Contact forces on a line: energy bounds for ABCD with masses 1 : 2 : 6 : 1

Particles on a continuous line, at zero total momentum, have H = Σpᵢ²/2mᵢ − Σgᵢⱼ δ(xᵢ − xⱼ), with ħ = 1, masses m_A = 1, m_B = 2, m_C = 6 and m_D = 1, and couplings g_AB = 4, g_AC = 1, g_AD = 3, g_BC = −1, g_BD = 0 and g_CD = 2. Bound the bottom E of the spectrum of ABCD, and test its stability.

Bounds given as decimals are rounded outwards (lower ones down, upper ones up), and decimal values of ε down. Percentages come from the printed numbers.

Pairs. If the kinetic energy is shared out as Σaᵢⱼpᵢⱼ², with pᵢⱼ conjugate to xᵢ − xⱼ, each attractive pair contributes at least −g²/4a. With μ the reduced mass, the naive a = 1/(6μ) drops the pairs' overall motion, and Hall and Post's a = (mᵢ + mⱼ)/(2μΣm) does not. Their optimized version also mixes spectators' momenta into each pᵢⱼ (particles are numbered alphabetically). Percentages are gaps to the best upper bound, relative to its size.
The attractive pairs AB, AC, AD and CD get a = (1/4, 7/36, 1/3, 7/36) and E ≥ −16 − 9/7 − 27/4 − 36/7 = −817/28 (176%), or a = (9/40, 49/120, 1/5, 49/120) and E ≥ −160/9 − 30/49 − 45/4 − 120/49 ≥ −32.09 (203%). With p₁₂ = (p₁ − p₂)/2 + (1/166)p₃ + (11/166)p₄, p₁₃ = (p₁ − p₃)/2 + (29/222)p₂ − (25/222)p₄, p₁₄ = (p₁ − p₄)/2 + (4/17)p₂ and p₃₄ = (p₃ − p₄)/2 + (25/222)p₁ + (35/222)p₂, the shares can be a = (0.6765, 0.1966, 0.6530, 0.3879), rounded down, and E ≥ −13.21 (25%).

Orderings. Cut space into the orderings of the particles, and split each contact's g into shares y and y′ for the two orderings that meet there. In one ordering, give the particles numbers u that step up by y from left to right. Completing the squares |∂ᵢΨ + 2mᵢuᵢΨ|², with Σmu shifted to 0, absorbs those shares and leaves the energy ε = −2[Σmu² − (Σmu)²/Σm], so E ≥ min ε. One choice is y = g/2. Another is Barta's, 2mᵢuᵢ = −∂ᵢ ln ψ for ψ = exp(−Σκᵢⱼ|xᵢ − xⱼ|) with κ = μg, and then ε is ψ's local energy. Mirror images are counted together.
Here κ = 8/3 (AB), 6/7 (AC), 3/2 (AD), −3/2 (BC), 0 (BD) and 12/7 (CD).
ordering | ε for y = g/2 | 2mu from ψ | its ε
ABCD | −149/20 | −211/42, 25/6, −33/14, 45/14 | −22.59
ABDC | −84/5 | −211/42, 25/6, −3/14, 15/14 | −17.08
ACBD | −6/5 | −211/42, 9/14, 7/6, 45/14 | −18.16
ACDB | −21/4 | −211/42, 9/14, 45/14, 7/6 | −18.16
ADBC | −69/20 | −211/42, −3/14, 25/6, 15/14 | −17.08
ADCB | −229/20 | −211/42, −3/14, 57/14, 7/6 | −14.37
BACD | −469/20 | −7/6, 13/42, −33/14, 45/14 | −6.02
BADC | −257/4 | −7/6, 13/42, −3/14, 15/14 | −0.51
BCAD | −141/20 | −7/6, −57/14, 85/42, 45/14 | −8.94
BDAC | −321/20 | −7/6, −45/14, 139/42, 15/14 | −11.08
CABD | −126/5 | −15/14, −139/42, 7/6, 45/14 | −11.08
CBAD | −421/20 | −15/14, −25/6, 85/42, 45/14 | −11.65
Halving is limited by BADC, where u = (0, 2, 7/2, 9/2) and E ≥ −2[551/4 − (65/2)²/10] = −257/4 (507%). Barta's choice is limited by ABCD, and gives E ≥ −22.59 (113%).

Best shares. Maximizing min ε, with y + y′ ≥ g at each contact, is a convex problem, whose solution is rounded here. The last column compares its multipliers with the orderings' probabilities in the best one-term trial state, each rounded so that they add up to 1.
ordering | y | ε | probability
ABCD | 2.5, −0.85, 1.31 | −11.40 | 0.149 / 0.098
ABDC | 2.58, −0.8, 0.69 | −11.48 | 0.100 / 0.112
ACBD | 2.25, −0.15, 1.08 | −11.42 | 0.048 / 0.048
ACDB | 1.81, 1.47, −1.08 | −11.45 | 0.076 / 0.048
ADBC | 2.11, 0.8, −0.8 | −11.42 | 0.067 / 0.057
ADCB | 2.03, 0.53, −0.2 | −11.40 | 0.067 / 0.050
BACD | 1.5, −0.35, 1.73 | −11.52 | 0.118 / 0.135
BADC | 1.42, 0.25, 0.27 | −11.38 | 0.074 / 0.154
BCAD | −0.09, 1.35, 0.97 | −11.48 | 0.077 / 0.069
BDAC | −0.83, 2.75, −0.81 | −11.53 | 0.071 / 0.076
CABD | −1.25, 2.16, 0.83 | −11.43 | 0.072 / 0.075
CBAD | −0.91, 1.84, 0.89 | −11.50 | 0.081 / 0.078
So E ≥ −11.53, and with six decimals in y, E ≥ −11.45 (8.1%, 0.1 s).

Upper bounds. The state exp(−Σ c × gap between neighbours) is continuous if each rate c depends only on the two groups that the gap separates, and an ordering then has weight Π1/c, as does its mirror image.
Barta's ψ has c = 211/42 (A|BCD), 7/6 (B|ACD), 15/14 (C|ABD), 45/14 (D|ABC), 6/7 (AB|CD), 92/21 (AC|BD) and 110/21 (AD|BC), and the weighted mean of its unrounded ε gives E ≤ −6.75. Rates (4.4, 3.2, 2.8, 3.2, 2.7, 5.5, 5.3) give −10.19, and a sum of six such terms gives −10.59 (5.8 s).

Result. The same method bounds the fragments, whose energies are the break-up thresholds. For the whole cluster, −11.45 ≤ E ≤ −10.59. The thresholds obey E(ABD) ≥ −8.25, E(CD) + E(AB) ≥ −7.05, E(ACD) ≥ −5.78 and E(ABC) ≥ −5.75, and the rest are no lower than the last, so ABCD is stable by at least 2.3.